Quantum free energy of scalar vibrations on a three-dimensional net with coordination 3 and 4 at T = 1/4

The infinite net has sites A, B, C and D in each cell (r₁,r₂,r₃). The bonds are A–B(0,1,0), A–C, A–D(0,0,−1), B–B(1,0,0), B–C, C–D, D–D(1,0,0) and their translates, where a bare letter means cell 0. Each site has one displacement u, with mass 1. Bonds have energy ½κ(u − u′)², with κ = 1 on every bond. With ħ and Boltzmann's constant 1, bound W, the excess of the quantum over the classical free energy per mode.

Bounds are rounded outwards (lower ones down, upper ones up), and the gaps between them come from the printed numbers. The factor by which the site weights grow is rounded up to a multiple of 1/2.

W is the mean of g = T ln(sinh y/y), y = 2√x, over the eigenvalues x = ω² of D, the matrix of force constants. As a sum of T ln(1 + x/ν²) over Matsubara frequencies ν, g(x) has derivatives of alternating sign. The absolute entries of D map the site weights (2, 3, 2, 3) to (14, 22, 14, 22), at most 15/2 times as much, so x ≤ 15/2.

Summing the squares in a row of Dᵏ gives the diagonal of D²ᵏ.
At A and C, D²: 3² + 3×1² = 12; D⁴: 12² + 2×7² + 6² + 8×1² = 286; D⁶: 56² + 2×43² + 32² + 4×11² + 4×10² + 2×2² + 18×1² = 8768; D⁸: 286² + 2×260² + 172² + 4×91² + 4×75² + 2×28² + 4×15² + 10×14² + 4×13² + 2×4² + 6×2² + 30×1² = 307394.
At B and D, D²: 4² + 4×1² = 20; D⁴: 20² + 2×8² + 2×7² + 10×1² = 636; D⁶: 110² + 2×55² + 2×43² + 2×12² + 6×11² + 2×10² + 4×2² + 16×1² = 23094; D⁸: 636² + 2×364² + 2×260² + 2×106² + 2×92² + 4×91² + 2×75² + 4×30² + 2×16² + 4×15² + 10×14² + 4×3² + 12×2² + 18×1² = 895536.

For k = 0, 1, …, the moments mₖ = ⟨xᵏ⟩ begin 1, 7/2, 16, 83, 461, 2671, 15931, 97076. The means of (15/2 − x)xᵏ begin 4, 41/4, 37, 323/2, 1573/2, 8203/2.

A Gauss, Radau or Lobatto rule replaces the spectrum by a few weighted nodes with the same moments up to order K, fixing none, one or both ends of x's range as nodes. The others are the roots of a polynomial that is orthogonal under the weight which vanishes at those ends. The rule integrates a Hermite interpolant of g, whose remainder has one sign, so rules with a node at 0 give lower bounds and the others upper bounds.
K = 1: Lobatto gives (8/15) g(0) + (7/15) g(15/2), so W ≥ 0.359.
   Gauss gives g(7/2), so W ≤ 0.433.
K = 2: Radau gives (15/64) g(0) + (49/64) g(32/7), so W ≥ 0.407.
   Radau gives (64/79) g(41/16) + (15/79) g(15/2) ≈ 0.2720 + 0.1464, so W ≤ 0.419.
K = 3: Lobatto gives (229/1480) g(0) + 0.7299 g(148/41) + (184/1595) g(15/2) ≈ 0 + 0.3232 + 0.0889, so W ≥ 0.4121.
   Gauss, from the roots of 5x² − 36x + 46, gives 0.5258 g((18 − √94)/5) + 0.4742 g((18 + √94)/5) ≈ 0.1225 + 0.2922, so W ≤ 0.4147.
K = 4: Radau, from the roots of 69x² − 571x + 974, gives (159/1948) g(0) + 0.545714 g(2.40434) + 0.372664 g(5.87102) ≈ 0 + 0.17384 + 0.23987, so W ≥ 0.41371.
   Radau, from the roots of 687x² − 4268x + 4582, gives 0.429763 g(1.38020) + 0.5135314 g(4.832315) + 0.056706 g(15/2) ≈ 0.085210 + 0.285318 + 0.043713, so W ≤ 0.41425.
K = 5: Lobatto, from the roots of 2291x² − 16689x + 24146, gives 0.05681 g(0) + 0.476460 g(1.99099) + 0.430146 g(5.29360) + 0.03658 g(15/2) ≈ 0 + 0.12958 + 0.25614 + 0.02820, so W ≥ 0.41392.
   Gauss, from the roots of 159x³ − 1731x² + 5234x − 3820, gives 0.310524 g(1.07321) + 0.42795 g(3.6066) + 0.26153 g(6.2069) ≈ 0.049242 + 0.189371 + 0.175458, so W ≤ 0.41408.
K = 6: Radau, from the roots of 955x³ − 11556x² + 41029x − 39306, gives 0.03398 g(0) + 0.377240 g(1.54325) + 0.381391 g(4.18584) + 0.207392 g(6.37143) ≈ 0 + 0.082459 + 0.189688 + 0.141861, so W ≥ 0.414008.
   Radau, from the roots of 41155x³ − 401883x² + 1067962x − 680868, gives 0.25505 g(0.93505) + 0.396029 g(3.07367) + 0.328425 g(5.75640) + 0.020495 g(15/2) ≈ 0.035715 + 0.154228 + 0.208302 + 0.015799, so W ≤ 0.414044.

Gaps are relative to the last row's midpoint, W ≈ 0.414, and K = 9 is skipped.
K | W ≥ | W ≤ | gap/W
6 | 0.414008 | 0.414044 | 0.0087%
7 | 0.414021 | 0.414032 | 0.0027%
8 | 0.4140263 | 0.4140292 | 0.00070%
10 | 0.41402764 | 0.41402789 | 6.0×10⁻⁵%
These rules and 16 exact moments took 0.09 s. The Wigner–Kirkwood series begins 7/12 − 16/45 + 1328/2835 − 3688/4725 ≈ −0.08432, with growing terms from the second on. Over a range of T, K = 8 gives:
T | W ≥ | W ≤
1 | 0.140692 | 0.140693
1/2 | 0.257673 | 0.257674
1/4 | 0.414026 | 0.414030
1/8 | 0.56706 | 0.56719
1/16 | 0.68564 | 0.68628

The derivatives of √x and ln x alternate too, so the K = 10 rules put the zero-point energy per mode at 0.8904 ≤ ⟨ω⟩/2 ≤ 0.8918. For the classical free energy T⟨ln(ω/T)⟩ they give only the upper bound 0.4759, since the lower rule has a node at ω = 0.